Bound states of a network with seven attractive vertices and two leads

The wires are AB, AD, BC, CE, EF, FG, FH, GL, HI, IJ, IK, JL of length 1. Half-infinite leads start at H and L. A continuous ψ has the energy ∫ψ′² + Σαψ(vertex)², with α = −2 at A, C, H, J and L; α = −1 at B and D; α = 0 at F, I and K; α = 1 at E and G. Count the levels λ = −κ² below the continuum, and bound them.

Bounds on λ and κ are rounded outwards (lower ones down, upper ones up), and for the supersolution κ coth κℓ is rounded down and κ/sinh κℓ up. Percentages and factors come from the printed bounds, and are rounded up.

For given vertex values, named after the vertices, the least energy is approached with ψ linear on the wires and nearly constant on the leads:

B² + 3E² + 3F² + 3G² + 3I² + K² − 2AB − 2AD − 2BC − 2CE − 2EF − 2FG − 2FH − 2GL − 2HI − 2IJ − 2IK − 2JL
= (K − I)² + (B − A − C)² − (A + C + D)² + (D + C)² − (C + E)² + 4(E − F/4)² + (11/4)(F − 4G/11 − 4H/11)² + (29/11)(G − 4H/29 − 11L/29)² − (12/29)(H + 29I/12 + L/3)² + (53/12)(I − 12J/53 + 4L/53)² − (12/53)(J + 49L/12)² + (41/12)L².

With four negative squares, there are exactly four negative levels.

Cutting every wire at its midpoint lowers all levels, and forcing ψ = 0 at a vertex's neighbours raises the lowest. Either way, each attractive vertex is left at the centre of a star, whose κ solves one equation.

vertex | cut star | pinned star
A, C, J | κ[2 tanh(κ/2)] = 2, κ ≤ 1.544 | unbound: Σ1/ℓ = 2 ≥ 2
B | κ[2 tanh(κ/2)] = 1, κ ≤ 1.044 | unbound: Σ1/ℓ = 2 ≥ 1
D | κ[tanh(κ/2)] = 1, κ ≤ 1.544 | unbound: Σ1/ℓ = 1 ≥ 1
H, L | κ[1 + 2 tanh(κ/2)] = 2, κ ≤ 1.028 | unbound: Σ1/ℓ = 2 ≥ 2

So λ₁ ≥ −2.39. No pinned star binds, though the network does.

For given vertex values, the least energy plus κ²∫ψ² is a quadratic form. Its matrix Q has the diagonal α + κ×(leads) + Σκ coth κℓ and the off-diagonals −κ/sinh κℓ. At κ = 1.43, (κ coth κℓ, κ/sinh κℓ) is (1.603, 0.727) for ℓ = 1. Rounded down and applied to (41, 18, 13, 50, 3, 1, 1, 1, 1, 2, 1, 1), Q gives

A: 1.206×41 − 0.727×(18 + 50) = 0.01
B: 2.206×18 − 0.727×(41 + 13) = 0.45
C: 1.206×13 − 0.727×(18 + 3) = 0.411
D: 0.603×50 − 0.727×41 = 0.343
E: 4.206×3 − 0.727×(13 + 1) = 2.44
F: 4.809×1 − 0.727×(3 + 1 + 1) = 1.174
G: 4.206×1 − 0.727×(1 + 1) = 2.752
H: 2.636×1 − 0.727×(1 + 1) = 1.182
I: 4.809×1 − 0.727×(1 + 2 + 1) = 1.901
J: 1.206×2 − 0.727×(1 + 1) = 0.958
K: 1.603×1 − 0.727×1 = 0.876
L: 2.636×1 − 0.727×(1 + 2) = 0.455

Such a positive vector with no negative row (a supersolution) makes Q positive semidefinite, so λ₁ ≥ −2.0449. In general Q has one negative pivot for each level below −κ². Take the pivots from A to L.

At κ = 1.424 they are 1.20, 1.76, 0.897, 0.0085, 1.02, 4.28, 4.07, 2.49, 4.59, 1.08, 1.47, 2.00, and at 1.423 the negative one is E's −0.22, so −2.0278 ≤ λ₁ ≤ −2.0249.
At κ = 1.054 they are 0.691, 0.679, −0.339, 2.41, 1.83, 3.65, 3.50, 1.54, 3.58, 0.496, 1.07, 0.0072, and at 1.053 the negative ones are C's −0.35 and L's −0.0018, so −1.1110 ≤ λ₂ ≤ −1.1088.
At κ = 0.971 they are 0.592, 0.348, −1.53, 0.779, 0.244, 0.868, 2.74, 0.452, 2.26, 0.266, 0.568, −7.01, and at 0.97 the negative ones are C's −1.6, H's −1.9 and L's −0.040, so −0.9429 ≤ λ₃ ≤ −0.9409.
At κ = 0.47 they are 0.145, −5.26, 0.322, −2.82, 4.65, 3.02, 2.84, 0.274, −0.178, 5.36, 1.21, 0.0013, and at 0.469 the negative ones are B's −5.3, D's −2.8, I's −0.20 and L's −0.017, so −0.22090 ≤ λ₄ ≤ −0.21996.

Against those upper bounds, κ² of the deepest cut stars overstates the binding energies by at most 18%, a factor of 2.2, a factor of 2.6 and a factor of 11, and the supersolution, with κ set just above the numerical ground state's, overstates the first by at most 0.99%.

With R the inverse of the zero-energy form's matrix, changing one α by −1/Rᵥᵥ makes that form singular, and a level passes through zero.

vertex | α | Rᵥᵥ | the count becomes
A | −2 | 0 | 4 for every α
B | −1 | 11/41 | 5 for α < −52/11 ≈ −4.73
C | −2 | −30/41 | 3 for α ≥ −19/30 ≈ −0.633
D | −1 | 11/41 | 5 for α < −52/11 ≈ −4.73
E | 1 | 11/41 | 5 for α < −30/11 ≈ −2.73
F | 0 | 12/41 | 5 for α < −41/12 ≈ −3.42
G | 1 | 19/41 | 5 for α < −22/19 ≈ −1.16
H | −2 | −47/41 | 3 for α ≥ −53/47 ≈ −1.13
I | 0 | 12/41 | 5 for α < −41/12 ≈ −3.42
J | −2 | 19/41 | 5 for α < −79/19 ≈ −4.16
K | 0 | 53/41 | 5 for α < −41/53 ≈ −0.774
L | −2 | 12/41 | 5 for α < −65/12 ≈ −5.42